Delsarte–Yudin bounds for 40 axes on ℝP² with the Yukawa repulsion exp(−6r)/r

N = 40 undirected axes in ℝ³ act as classical particles. Two at an angle θ have the distance r = sin θ. The energy E sums exp(−6r)/r over all 780 pairs, and E₀ is its minimum.

Bounds are rounded outwards (lower ones down, upper ones up). Gaps come from the printed bounds, and shares of the gap are rounded so that they add up.

Write exp(−6r)/r as f(t), with t = cos²θ. The zonal polynomials of ℝP² are P₁ = (3t − 1)/2, P₂ = (35t² − 30t + 3)/8, P₃ = (231t³ − 315t² + 105t − 5)/16, P₄ = (6435t⁴ − 12012t³ + 6930t² − 1260t + 35)/128, P₅ = (46189t⁵ − 109395t⁴ + 90090t³ − 30030t² + 3465t − 63)/256, P₆ = (676039t⁶ − 1939938t⁵ + 2078505t⁴ − 1021020t³ + 225225t² − 18018t + 231)/1024, … By the addition theorem, each structure factor S_k = 1 + (1/20) Σ_pairs P_k(t) is a sum of squares. For h = Σ c_k P_k,
E = 800 c₀ − 20 h(1) + Σ_pairs (f − h) + 20 Σ_(k≥1) c_k S_k,
so E₀ ≥ 800 c₀ − 20 h(1) if h ≤ f and c₁, c₂, … ≥ 0.

Where should h touch f? The uniform moments are ⟨t^j⟩ = 1/3, 1/5, 1/7, 1/9, 1/11, 1/13, 1/15, 1/17, … If S₁ to S_m vanished, a particle's 39 partners would have Σ t^j = 40⟨t^j⟩ − 1 = 37/3, 7, 33/7, 31/9, 29/11, 27/13, 5/3, 23/17, … up to j = m. Rule m, the Gauss or Radau quadrature for these sums, puts w partners at each root t of a polynomial. As f's derivatives are nonnegative, its Hermite interpolant there is an h ≤ f. Each has c_k ≥ 0, and proves E₀ ≥ 20 Σ w f. The last column is the rule's own 1 + Σ w P_(m+1)(t), which no real configuration can make negative. All entries are calculated from the unrounded t and w.
m | polynomial | t (w) | f(t) | lower bound | S_(m+1)
1 | 117t − 37 | 0.316 (39) | 0.008469 | 6.6 | −14
2 | t(37t − 21) | 0 (17.27), 21/37 (21.73) | 0.002479, 0.02941 | 13.6 | −11
3 | 119t² − 96t + 9 | 0.108 (25.26), 0.698 (13.74) | 0.003666, 0.06751 | 20.40 | −8.6
4 | t(189t² − 196t + 39) | 0 (10.94), 0.268 (18.46), 0.769 (9.6) | 0.002479, 0.006906, 0.1159 | 25.34 | −6.7
5 | 1155t³ − 1449t² + 441t − 19 | 0.051 (17.79), 0.397 (13.87), 0.806 (7.34) | 0.002976, 0.01219, 0.1620 | 28.21 | −4.7
6 | t(8151t³ − 11781t² + 4725t − 455) | 0 (7.72), 0.141 (14.22), 0.480 (10.86), 0.824 (6.2) | 0.002479, 0.004150, 0.01833, 0.1927 | 29.444 | −1.9
7 | 3861t⁴ − 6006t³ + 2772t² − 378t + 7 | 0.022 (11.86), 0.197 (11.61), 0.509 (9.61), 0.828 (5.92) | 0.002677, 0.005158, 0.02125, 0.2008 | 29.674 | 3.6
At m = 8, the rule has a root outside (0, 1). Rule 7 has S₉ = 6.7, S₁₀ = −5.1, S₁₁ = 1.9, S₁₂ = −0.076, S₁₃ = 0.93.

For an explicit h of degree 5, round the nodes to 0.05, 0.05, 0.4, 0.4, 0.8, 0.8 (doubled where h is tangent). Calculated unrounded and shown to 5 decimals, f's divided differences are
order 0: 0.00296, 0.00296, 0.01237, 0.01237, 0.15281, 0.15281
order 1: 0.01067, 0.0269, 0.05824, 0.35109, 1.4071
order 2: 0.04636, 0.08954, 0.73213, 2.64003
order 3: 0.12338, 0.85679, 4.76974
order 4: 0.97788, 5.21727
order 5: 5.65252
h = 0.00296 + 0.01067(t − 0.05) + 0.04636(t − 0.05)² + 0.12338(t − 0.05)²(t − 0.4) + 0.97788(t − 0.05)²(t − 0.4)² + 5.65252(t − 0.05)²(t − 0.4)²(t − 0.8)
= 0.001 + 0.07733t − 0.97653t² + 4.68384t³ − 8.63141t⁴ + 5.65252t⁵
= 0.05541 + 0.21291 P₁ + 0.23679 P₂ + 0.17572 P₃ + 0.09461 P₄ + 0.03133 P₅.
Here f − h = (t − 0.05)²(t − 0.4)²(t − 0.8)² f⁽⁶⁾(ξ)/720 ≥ 0, h(1) = 0.8068 and E₀ ≥ 28.1.

Rule 7 violates S₁₀ ≥ 0. Linear programs go further, with h ≤ f proved in interval arithmetic.
degree | k > 7 held at S_k ≈ 0 | nearest shells t (w) with w ≥ 0.01, uncertified | lower bound | next S_k ≤ −0.002 (k ≤ 24) | seconds
10 | 10 | 0.228 (9.4), 0.515 (9.19), 0.829 (5.87) | 29.699 | S₁₁ = −4.1 | 0.1
11 | 10, 11 | 0.312 (5.4), 0.528 (8.17), 0.83 (5.81) | 29.728 | S₁₂ = −3.1 | 0.1
12 | 10, 11, 12 | 0.402 (5.35), 0.551 (6.1), 0.83 (5.75) | 29.751 | S₁₃ = −1.8 | 0.1
13 | 10, 11, 12, 13 | 0.443 (6.39), 0.573 (4.33), 0.831 (5.71) | 29.763 | S₁₆ = −1.3 | 0.1
24 | 10, 11, 12, 13, 16, 19, 20, 21, 24 | 0.447 (6.45), 0.575 (4.18), 0.831 (5.71) | 29.763 | – | 0.2

The best of 1000 numerical descents has, numerically, the point group D4h and 9 kinds of site, with t from 0 to 0.855. Its verified energy gives 29.763 ≤ E₀ ≤ 29.937. Relative to the upper bound, the gap is 78% at degree 1, 55% at 2, 32% at 3, 15% at 4, 5.8% at 5, 1.6% at 6, 0.88% at 7, 0.80% at 10, 0.70% at 11, 0.62% at 12, 0.58% at 13 and 0.58% at 24.

Of the remaining gap of 0.174, Σ (f − h) supplies 51.9% (all shares are uncertified, and from unrounded values). Here the trial's pairs are assigned to the relaxed optimum's nearest shell in t, for the first 7 of 9:
r | partners, relaxed | partners, trial | share of gap
0.411 | 5.71 | 5.9 | 47.9%
0.652 | 4.18 | 3.8 | 3.5%
0.744 | 6.45 | 6.6 | 0.4%
0.881 | 4.95 | 2.4 | 0.1%
0.903 | 2.32 | 6.1 | under 0.1%
0.947 | 6.52 | 4.8 | under 0.1%
0.976 | 1.12 | 2.3 | under 0.1%
The S_k supply 48.1%, with 11.5% from those that the next table leaves out. Forbidding P_k at degree 24 adds the last column to the relative gap. A 0 means zero within the solvers' tolerance.
k | c_k | relaxed S_k | trial S_k | share of gap | loss
1 | 0.263 | 0 | 4.8×10⁻⁵ | 0.1% | 91%
2 | 0.309 | 0 | 0.00043 | 1.6% | 72%
4 | 0.170 | 0 | 0.0042 | 8.2% | 26%
5 | 0.0912 | 0 | 0.0020 | 2.1% | 12%
6 | 0.0371 | 0 | 0.025 | 10.9% | 4.5%
7 | 0.00915 | 0 | 0.084 | 8.9% | 0.74%
8 | 0 | 4.9 | 5.1 | 0% | 0
9 | 0 | 2.3 | 1.5 | 0% | 0
10 | 0.00178 | 0 | 0.23 | 4.8% | 0.19%

No slack term can exceed the gap, so a ground state has every r ≥ 0.26 (by interval bounds on the last f − h; the trial's least is 0.381) and S₁ ≤ 0.174/(20c₁) ≤ 0.034.